Weighted clusters for the SU(3) Heisenberg model on a partly bond-decorated trellis lattice, J = (1, 1, 1)

SU(3) spins, each with three colours, sit on the infinite trellis lattice with an extra site on each bond of one kind. Its 2D cell has four sites (A1, A2, B1, B2), and A1(1,0) is A1 shifted by (1,0) cells. Each cell's seven bonds form three symmetry classes:
class 1, J₁ = 1: A1–A1(1,0), A2–A2(1,0) (original bonds, making chains)
class 2, J₂ = 1: A1–B1, A1–B2, A2–B1(−1,0), A2–B2 (making chains)
class 3, J₃ = 1: A1–A2(0,1) (original bonds, making dimers)
H = Σ J Pᵢⱼ counts each bond once. Pᵢⱼ swaps two sites' colours. Bound the ground-state energy per site, e.

Bounds are rounded outwards (lower ones down, upper ones up), and a tiny safety margin can shift even round values. Unless stated otherwise, gaps and percentages come from the printed numbers.

Let p₁, p₂, p₃ be the means of ⟨P⟩ over each class. Then e = 0.5 p₁ + p₂ + 0.25 p₃. The contents of Young diagrams with at most three rows show 2p₂ + p₃ ≥ −2 on a three-arm star (A1, B1, B2, A2(0,1)) and 2p₁ + 2p₂ ≥ −2 on a four-arm star (A1, B1, B2, A1(1,0), A1(−1,0)). Multiplying by 0.25 and 0.25 and summing gives e ≥ −1.0000.

Any state bounds e from above. These repeat a unit along the given cell vectors, perhaps with commuting or disjoint gates on top, so that interval arithmetic can evaluate them on the infinite lattice.
optimized unit | repeated by | e ≤
eight unentangled spins | (2,0) (1,−1) | 10⁻⁶
two 10-site clusters | (4,−1) (1,1) | −0.5092
two 10-site clusters joined by five 3-site gates | (4,1) (1,−1) | −0.5650

For Anderson's cluster bound, spread one cell's total couplings, 2 for p₁, 4 for p₂ and 1 for p₃, over the matching terms in a cluster, to make an operator W. Averaged over its symmetry copies, ⟨W⟩ = 4e in the ground state, so e ≥ λ/4 for its lowest eigenvalue λ. The weights can be tuned, and other terms added with weights that cancel over equivalent places, since neither changes that average. These are five of 38 clusters tried with tuned weights, each the best trade-off of bound and simplicity in its size range, except III, picked as a weaker contrast:
I, A1 with its five neighbours: A1, A2(0,1), B1, B2, A1(1,0), A1(−1,0)
II, A1 with its five neighbours and two further sites: A1, A2(0,1), B1, B2, A1(1,0), A1(−1,0), A2, A2(1,0)
III, a square with four of its twelve neighbours: A1, A1(1,0), A2(1,1), A2(0,1), B1, B1(0,1), B2(1,0), B2(0,1)
IV, a class-2 bond with its five neighbours and two further sites: A1, B1, B2, A2(1,0), A1(1,0), A1(−1,0), A2(0,1), B2(1,0), A2
V, B1 with its two neighbours and eight further sites: B1, A1, A2(1,0), B2, B2(1,0), A2, A1(1,0), A1(−1,0), A2(2,0), A2(0,1), A1(1,−1)

The table has certified lower bounds on e, with the number of free weights in brackets. The gap is from a row's best bound to the best trial state's energy, relative to 1.1483, that state's depth below the infinite-temperature energy 7/12.
cluster | sites | bonds by class | equal weights | tuned weights | added pair terms | added three-site terms | gap | seconds
I | 6 | 2+2+1 | −0.9014 | none free | none free | none free | 29% | <0.1
II | 8 | 3+4+1 | −0.9602 | −0.7923 (2) | −0.7825 (4) | −0.7799 (8) | 19% | 0.4
III | 8 | 2+4+2 | −1.1602 | none free | none free | none free | 52% | <0.1
IV | 9 | 3+6+1 | −0.9504 | −0.7807 (7) | −0.7748 (21) | −0.7614 (62) | 17% | 2
V | 11 | 4+6+2 | −0.8380 | −0.7585 (3) | −0.7534 (12) | not run | 16% | 7
On V, tuned weights close 29% of the gap from −0.8380 and added pair terms 1.9%. The 6 sites of I beat the 8 of III by 0.2588.

Number the sites of V from 1 to 11. Each row's terms share its weight evenly.
for | terms | equal weight | mean in a ground state of that W | tuned weight
p₁ | 2–7, 3–6 | 1 | −0.151 | 1.06
p₁ | 2–8, 3–9 | 1 | −0.488 | 0.94
p₂ | 1–2, 1–3 | 4/3 | −0.463 | 1.84
p₂ | 2–4, 3–5 | 4/3 | −0.288 | 1.69
p₂ | 4–6, 5–7 | 4/3 | −0.918 | 0.47
p₃ | 2–10, 3–11 | 1 | −0.488 | 1
Equal weights let p₂ be −0.918 on 4–6 but −0.288 on the equivalent 2–4. Tuning gives these two terms the weights 0.24 and 0.85, and both means become −0.598 in a mixture of the tuned W's lowest states. For the Young diagrams [5,4,2], [5,3,3], [6,3,2], [4,4,3], [7,2,2], W's lowest levels are −3.0346, −3.0335, −3.0322, −3.0273, −3.0255, and no other sector goes below the least of them. With these rounded weights, interval Cholesky factorization proves W ≥ −3.0347, so e ≥ −0.7587. The table's −0.7585 comes from a separate certificate, with the weights tuned to seven decimals.

That optimum still tells apart operators that the lattice makes equivalent. Added terms equalize the sets (a), (b) and (c) in turn, each the best of up to four tried, using four of the nine further free weights.
set | added terms | mean just before its turn | weight
(a) | P on 6–11, 7–10 | −0.085 | −0.03
(a) | P on 8–10, 9–11 | 0.999 | 0.03
(b) | P on 1–6, 1–7 | 0.536 | −0.05
(b) | P on 2–5, 3–4 | 0.560 | 0
(b) | P on 4–8, 5–9 | 0.680 | 0.05
(c) | P on 1–10, 1–11 | 0.158 | −0.02
(c) | P on 4–10, 5–11 | 0.444 | 0.02
The six earlier weights are now 1.1, 0.9, 1.97, 1.54, 0.49, 1. With this rounding, W ≥ −3.0156, so e ≥ −0.7539, a gain of 0.0048. With unrounded weights, the three steps bring 72%, 12% and 16% of the gain. The table's −0.7534 comes from a separate certificate, with all twelve free weights tuned to seven decimals.

The best lower bound is the table's entry for V with added pair terms, whose certificate isn't printed. So −0.7534 ≤ e ≤ −0.5650, which is 0.5650 to 0.7534 below the unentangled state's 0.
uncertified mean | optimum of cluster V | best trial state | difference × coefficient in e
p₁ | −0.2047 | −0.0331 | 0.0858
p₂ | −0.5865 | −0.5797 | 0.0068
p₃ | −0.2584 | 0.1249 | 0.0958
The last column adds up to 0.1884, which is cluster V's gap.

Retuning cluster IV, without added terms, at other values of J₂ gives these bounds, beside its uncertified means:
J₂ | e ≥ | p₁ | p₂ | p₃
0.25 | −0.4716 | −0.53 | −0.01 | −0.81
0.5 | −0.5001 | −0.37 | −0.37 | −0.51
0.75 | −0.6339 | −0.25 | −0.56 | −0.35
1.25 | −0.9374 | −0.14 | −0.64 | −0.26
1.5 | −1.1009 | −0.10 | −0.66 | −0.22
2 | −1.4398 | −0.05 | −0.69 | −0.15
Used as a trial state at another J₂, the original ground state has energy e + (p₂)(J₂ − 1), which can't be below that row's bound. Since e ≤ −0.5650, J₂ = 2 gives p₂ ≥ (−1.4398 + 0.5650)/1 ≥ −0.875 and J₂ = 0.5 gives p₂ ≤ (−0.5001 + 0.5650)/(−0.5) ≤ −0.129.